The saturation field of a Heisenberg magnet on a tetrahedron

Site i has spin sᵢ and spin vector Sᵢ (ħ = 1). When −BΣᵢ Sᵢᶻ is added, the fully polarized state is a ground state exactly when B ≥ B*. Enclose B* for
  (a) H = S₁·S₂ + S₁·S₃ + S₁·S₄ + S₂·S₃ + S₂·S₄ + S₃·S₄, with all spins 1/2
  (b) H = S₁·S₂ + S₁·S₃ + S₁·S₄ + S₂·S₃ + S₂·S₄ + S₃·S₄, with all spins 3/2
  (c) H = S₁·S₂ + S₁·S₃ + 3S₁·S₄ + 3S₂·S₃ + S₂·S₄ + S₃·S₄, with all spins 2
  (d) H = 2S₁·S₂ + 2S₁·S₃ + 2S₁·S₄ + 2S₂·S₃ + 2S₂·S₄ + S₃·S₄, with all spins 1/2

(a) Put nᵢ = sᵢ − Sᵢᶻ ≥ 0 and let J be the couplings. Counted from the polarized state, the energy is Σ Jnᵢnⱼ + Σ (B − Σⱼ Jsⱼ)nᵢ plus the transverse exchange. With |A|² = A†A, that exchange is the cross part of W/2, where
  W = |S₁⁺ + S₂⁺ + S₃⁺ + S₄⁺|².
The rest of W is Σ κᵢSᵢ⁻Sᵢ⁺, and Sᵢ⁻Sᵢ⁺ = nᵢ(2sᵢ + 1 − nᵢ) ≤ 2sᵢnᵢ. Both W and Σ Jnᵢnⱼ are nonnegative and can be dropped. So no number of flips lowers the energy once B ≥ Σⱼ Jsⱼ + κᵢsᵢ at every site:
site | Σⱼ Jsⱼ | κᵢ | field
1 | 3/2 | 1 | 2
2 | 3/2 | 1 | 2
3 | 3/2 | 1 | 2
4 | 3/2 | 1 | 2
So B* ≤ 2.

One magnon, made by Σ uᵢSᵢ⁻, lowers the energy if B < Σ Jsᵢsⱼ(uᵢ − uⱼ)²/Σ sᵢuᵢ². With u = (3, −1, −1, −1),
  B* ≥ [(3/4)·4²]/[(1/2)·3² + (3/2)·1²] = 2. The bounds meet, so B* = 2.

(b) Now
  W = |S₁⁺ + S₂⁺ + S₃⁺ + S₄⁺|².
It is enough that B reach these fields:
site | Σⱼ Jsⱼ | κᵢ | field
1 | 9/2 | 1 | 6
2 | 9/2 | 1 | 6
3 | 9/2 | 1 | 6
4 | 9/2 | 1 | 6
So B* ≤ 6.

With u = (−1, 1, 0, 0),
  B* ≥ [(9/4)·2² + 9·1²]/[3·1²] = 6. The bounds meet, so B* = 6.

(c) Now
  W = (1/3)|3S₁⁺ + S₂⁺ + S₃⁺ + 3S₄⁺|² + (8/3)|S₂⁺ + S₃⁺|².
It is enough that B reach these fields:
site | Σⱼ Jsⱼ | κᵢ | field
1 | 10 | 3 | 16
2 | 10 | 1/3 + 8/3 = 3 | 16
3 | 10 | 1/3 + 8/3 = 3 | 16
4 | 10 | 3 | 16
So B* ≤ 16.

With u = (1, 0, 0, −1),
  B* ≥ [16·1² + 12·2²]/[4·1²] = 16. The bounds meet, so B* = 16.

(d) Now
  W = 2|S₁⁺ + S₂⁺ + S₃⁺ + S₄⁺|² + |S₃⁺ − S₄⁺|².
It is enough that B reach these fields:
site | Σⱼ Jsⱼ | κᵢ | field
1 | 3 | 2 | 4
2 | 3 | 2 | 4
3 | 5/2 | 2 + 1 = 3 | 4
4 | 5/2 | 2 + 1 = 3 | 4
So B* ≤ 4.

With u = (3, −1, −1, −1),
  B* ≥ [(3/2)·4²]/[(1/2)·3² + (3/2)·1²] = 4. The bounds meet, so B* = 4.